Counting the bound states of the Woods–Saxon well of radius 8

In the continuum in three dimensions, H = −∇² + V(r) (ħ = 1, mass ½), with V(r) = −1/(1 + e^(r − 8)). For E = 0, −0.3 and −0.6, limit the number N(ℓ) of levels below E with angular momentum ℓ, and the total Σ(2ℓ + 1)N(ℓ).

Limits and their constants are rounded outwards to the digits shown (lower ones down, upper ones up), before being turned into whole counts. The tables' limits and the percentages come from the printed numbers.

In t = ln r, N(ℓ) counts the levels of −d²/dt² − q below −λ², where λ = ℓ + ½ and q = r²(E − V). At E = 0, q = r²/(1 + e^(r − 8)), which peaks at r ≈ 7.1. As q ≤ 35.85 ≤ 6.5², only ℓ ≤ 5 can count (Hardy). Each nodal interval needs its own share of ∫q₊^p dt, where q₊ = max(q, 0) (Bargmann for p = 1, otherwise Glaser–Martin–Grosse–Thirring):
∫q₊ dt ≈ 33.645, times 1/2, gives N ≤ 16.83/λ
∫q₊² dt ≈ 760.23, times 3/16, gives N ≤ 142.6/λ³
∫q₊⁴ dt ≈ 643760, times 945/8192, gives N ≤ 74270/λ⁷
∫√q₊ dt ≈ 9.3865, times 2/π, gives N ≤ 5.98, as V is monotonic (Calogero–Cohn)
Solvable wells in t, with y ∝ r^b, give both limits. Morse's c + A(2y − y²) has ⌈(√A − √(λ² − c))/|b| − ½⌉ levels. Pöschl and Teller's c + Ay/(1 + y)² has ⌈(√(A + b²/4) − 2√(λ² − c))/b − ½⌉ levels. A negative count means none. Interval arithmetic proves:
(a) Aimed at ℓ = 4, y = (r/7.1)² allows q ≥ −10.69 + 46(2y − y²), so N ≥ ⌈2.891 − √(λ² + 10.69)/2⌉.
(b) Aimed at ℓ = 0, y = (r/7.4)² allows q ≥ −0.09 + 28(2y − y²), so N ≥ ⌈2.145 − √(λ² + 0.09)/2⌉.
(c) Aimed at ℓ = 4, y = (r/6.8)⁶ allows q ≤ 12.51 + 100y/(1 + y)², so N ≤ ⌈1.241 − √(λ² − 12.51)/3⌉ for λ² > 12.51.
(d) Aimed at ℓ = 0, y = (r/5.7)³ allows q ≤ 0.19 + 168y/(1 + y)², so N ≤ ⌈3.850 − 2√(λ² − 0.19)/3⌉.
The table has the three integral limits that depend on λ, which are to be rounded down, and the lettered ones, which are to be rounded up. Then come the range that all the limits prove, Calogero and Cohn's included, and the true N from a validated node count.
ℓ | p=1 | p=2 | p=4 | (a) | (b) | (c) | (d) | proved | N
0 | 33.7 | 1150 | 9510000 | 1.23 | 1.85 | none | 3.69 | 2–4 | 3
1 | 11.3 | 42.3 | 4350 | 1.09 | 1.38 | none | 2.90 | 2–3 | 2
2 | 6.74 | 9.13 | 122 | 0.83 | 0.88 | none | 2.21 | 1–3 | 2
3 | 4.81 | 3.33 | 11.6 | 0.49 | 0.38 | none | 1.54 | 1–2 | 1
4 | 3.74 | 1.57 | 1.99 | 0.10 | −0.11 | 0.32 | 0.87 | 1 | 1
5 | 3.06 | 0.86 | 0.49 | −0.31 | −0.61 | −0.16 | 0.20 | 0 | 0
The total, 35, is bracketed by 2 + 6 + 5 + 7 + 9 = 29 and 4 + 9 + 15 + 14 + 9 = 51. For ℓ ≤ 5, Bargmann alone allows 184, and all the integrals 75. Numerically, as λ rises from ½, N drops at λ ≈ 0.981, 2.820 and 4.915. These have Σλ ≈ 8.716 and Σλ³ ≈ 142.10, which are 52% and 99.6% of their Lieb–Thirring limits, 16.83 and 142.6.

At E = −0.3, q = r²/(1 + e^(r − 8)) − 0.3r², which peaks at r ≈ 6.6 and vanishes at 8.85. As q ≤ 21.89 ≤ 5.5², only ℓ ≤ 4 can count. The integrals are about 18.3581, 256.94, 81941 and 6.4692, so N ≤ 9.180/λ, 48.18/λ³, 9453/λ⁷ and 4.12.
(a) Aimed at ℓ = 0, y = (r/6.6)^(5/2) allows q ≥ 20(2y − y²), so N ≥ ⌈1.288 − 2λ/5⌉.
(b) Aimed at ℓ = 3, y = (r/6.3)⁶ allows q ≤ 7.53 + 60y/(1 + y)², so N ≤ ⌈0.885 − √(λ² − 7.53)/3⌉ for λ² > 7.53.
(c) Aimed at ℓ = 0, y = (r/5.6)³ allows q ≤ 0.18 + 96y/(1 + y)², so N ≤ ⌈2.805 − 2√(λ² − 0.18)/3⌉.
ℓ | p=1 | p=2 | p=4 | (a) | (b) | (c) | proved | N
0 | 18.4 | 386 | 1210000 | 1.08 | none | 2.63 | 2–3 | 2
1 | 6.12 | 14.3 | 554 | 0.68 | none | 1.85 | 1–2 | 1
2 | 3.68 | 3.09 | 15.5 | 0.28 | none | 1.17 | 1–2 | 1
3 | 2.63 | 1.13 | 1.47 | −0.12 | 0.17 | 0.49 | 0–1 | 0
4 | 2.04 | 0.53 | 0.26 | −0.52 | −0.30 | −0.18 | 0 | 0
The total, 10, is bracketed by 2 + 3 + 5 = 10 and 3 + 6 + 10 + 7 = 26.

At E = −0.6, q = r²/(1 + e^(r − 8)) − 0.6r², which peaks at r ≈ 5.9 and vanishes at 7.59. As q ≤ 10.13 ≤ 3.5², only ℓ ≤ 2 can count. The integrals are about 8.2353, 53.107, 3620.7 and 4.2964, so N ≤ 4.118/λ, 9.958/λ³, 417.7/λ⁷ and 2.74.
(a) Aimed at ℓ = 0, y = (r/5.7)^(5/2) allows q ≥ 9.3(2y − y²), so N ≥ ⌈0.719 − 2λ/5⌉.
(b) Aimed at ℓ = 2, y = (r/5.7)⁶ allows q ≤ 3.55 + 27.2y/(1 + y)², so N ≤ ⌈0.503 − √(λ² − 3.55)/3⌉ for λ² > 3.55.
(c) Aimed at ℓ = 0, y = (r/5)³ allows q ≤ 0.08 + 44y/(1 + y)², so N ≤ ⌈1.767 − 2√(λ² − 0.08)/3⌉.
ℓ | p=1 | p=2 | p=4 | (a) | (b) | (c) | proved | N
0 | 8.24 | 79.7 | 53500 | 0.51 | none | 1.50 | 1–2 | 1
1 | 2.75 | 2.96 | 24.5 | 0.11 | none | 0.79 | 1 | 1
2 | 1.65 | 0.64 | 0.69 | −0.29 | −0.04 | 0.12 | 0 | 0
The total, 4, is bracketed by 1 + 3 = 4 and 2 + 3 = 5.